Certified bond orders and spin correlations of a C₁₂H₁₂ non-Kekulé diradical with one hexagon in the Pariser–Parr–Pople model

The molecule is C₁₂H₁₂, with the SMILES [CH2]C=Cc1cccc(C([CH2])=C)c1. Its 12 carbons, numbered in that order, have one π orbital each, and the 12 bonds are 1–2–…–10, 4–12, 8–12 and 9–11. The Hamiltonian is H = −t Σ hᵢⱼ + U Σ nᵢ↑nᵢ↓ + Σ Vᵢⱼ(nᵢ − 1)(nⱼ − 1), where hᵢⱼ = Σσ (c†ᵢσ cⱼσ + h.c.) hops along a bond. Here t = 2.4 eV and U = 11.26 eV. The geometry is idealized as flat, with bonds of 1.4 Å, regular rings, radial bonds from the rings and 120° angles in the chains; 1–2–3–4, 2–3–4–12 and 7–8–9–11 are trans. The last sum has each pair of atoms once. At r Å apart, Vᵢⱼ is Ohno's form U/√(1 + (Ur/14.4)²) rounded to 0.01 eV, which at the shortest distances gives 7.59 eV at 1.40 Å, 5.25 eV at 2.425 Å and 4.68 eV at 2.80 Å.

Consider the lowest state of this finite lattice model with 12 π electrons and total spin S = Sᶻ = 0, or the equal mixture if there are several. We bound its expectation values of 12 local operators X, such as h₁₂, n₁₀↑n₁₀↓ and S₁·S₂. A bond's order is ⟨hᵢⱼ⟩/2.

Bounds are rounded outwards (lower ones down, upper ones up, after a tiny safety margin that can shift even round values). Ratios and percentages come from the printed numbers.

The Hückel levels are ±5.435, ±4.294, ±3.394, ±2.400, ±1.964 and 0 (twice) eV, so 12 free electrons leave an open shell, with two in the two orbitals at 0 eV. A Lanczos vector of spin 0 over 853,776 determinants shows that the lowest singlet has ⟨H⟩ ≤ −25.1707 eV, against −23.8019 eV for the best determinant found, a correlation energy of 1.3688 eV. So that singlet's ⟨X⟩ lies between the least and greatest values over all moments that obey its ceiling on ⟨H⟩, make ⟨A†B⟩ a positive semidefinite matrix, and have ⟨A†Z⟩ = 0 for Z = Σnᵢ − 12 and the total Sᶻ and S⁺. They are also invariant under spin rotations and particle–hole conjugation. A and B run over 1, cᵢσ, nᵢ, nᵢ↑nᵢ↓, cᵢ↑cᵢ↓ and the spins Sᵢ and the families below, together with adjoints, spin-rotated images and i ↔ j.

level | added | moments | ⟨H⟩ ≥ | room under the ceiling | room/correlation energy | seconds for all X
1 | nᵢ↓cᵢ↑ on the 12 atoms | 408 | −30.2955 | 5.1248 | 374% | 4.2
2 | c†ᵢσ cⱼσ′ and cᵢσ cⱼσ′ on the 12 bonds | 879 | −26.8038 | 1.6331 | 119% | 20
3 | Sᶻᵢcⱼ↑ + S⁻ᵢcⱼ↓ on the 12 bonds; nᵢcⱼ↑ on the 12 bonds | 1767 | −25.9198 | 0.7491 | 55% | 110
4 | stationarity conditions, ⟨[H, A†B]⟩ = 0, true of any eigenstate, for A and B of the form cᵢ↑ or nᵢ↓cᵢ↑ | 1899 | −25.9198 | 0.7491 | 55% | 140

Each end of each interval on ⟨X⟩ has its own verified certificate.

X | level 1 | level 2 | level 3 | level 4 | trial state
h₁₂ | [−1.02, 2.01] | [0.13, 2.00] | [0.505, 1.947] | [0.505, 1.947] | 1.441
h₂₃ | [−1.06, 2.01] | [−0.10, 1.94] | [0.282, 1.800] | [0.282, 1.800] | 1.137
h₃₄ | [−1.07, 2.00] | [−0.09, 1.81] | [0.208, 1.603] | [0.208, 1.603] | 0.857
h₄₅ | [−0.85, 2.01] | [0.16, 1.81] | [0.439, 1.637] | [0.439, 1.637] | 1.131
h₄,₁₂ | [−0.85, 2.01] | [0.18, 1.81] | [0.462, 1.657] | [0.462, 1.657] | 1.149
h₈₉ | [−1.04, 1.93] | [−0.24, 1.57] | [0.064, 1.308] | [0.064, 1.308] | 0.614
h₁₂ − h₈₉ | [−2.13, 2.81] | [−0.87, 1.95] | [−0.384, 1.610] | [−0.384, 1.610] | 0.827
n₄↑n₄↓ | [0.00, 0.49] | [0.05, 0.40] | [0.100, 0.345] | [0.100, 0.345] | 0.211
n₁₀↑n₁₀↓ | [−0.01, 0.51] | [−0.01, 0.38] | [0.011, 0.269] | [0.011, 0.269] | 0.111
S₁·S₂ | [−0.75, 0.75] | [−0.68, 0.18] | [−0.588, 0.011] | [−0.588, 0.011] | −0.333
S₈·S₉ | [−0.70, 0.70] | [−0.48, 0.26] | [−0.302, 0.097] | [−0.302, 0.097] | −0.057
S₁₀·S₁₁ | [−0.75, 0.75] | [−0.62, 0.63] | [−0.429, 0.532] | [−0.429, 0.532] | 0.148

No level proves that bond 1–2 has a higher order than 8–9 or that the spins on atoms 10 and 11 are ferromagnetically correlated, as in the trial state. Subtracting level 4's intervals of h₁₂ and h₈₉ would give [−0.803, 1.883], 1.35 times as wide as bounding the difference itself. Stationarity narrows no interval at these digits.

A worse trial state raises the ceiling. At level 3 the interval for h₈₉ then grows like this:

ceiling raised by | room | interval | width/√room
0 | 0.7491 | [0.064, 1.308] | 1.4
0.7 | 1.4491 | [−0.204, 1.503] | 1.4
2 | 2.7491 | [−0.563, 1.726] | 1.4
10 | 10.7491 | [−1.703, 2.001] | 1.1

From the first row to the third, the width goes as the room to the power 0.47, near the ½ expected if the least energy at fixed ⟨X⟩ is quadratic in ⟨X⟩.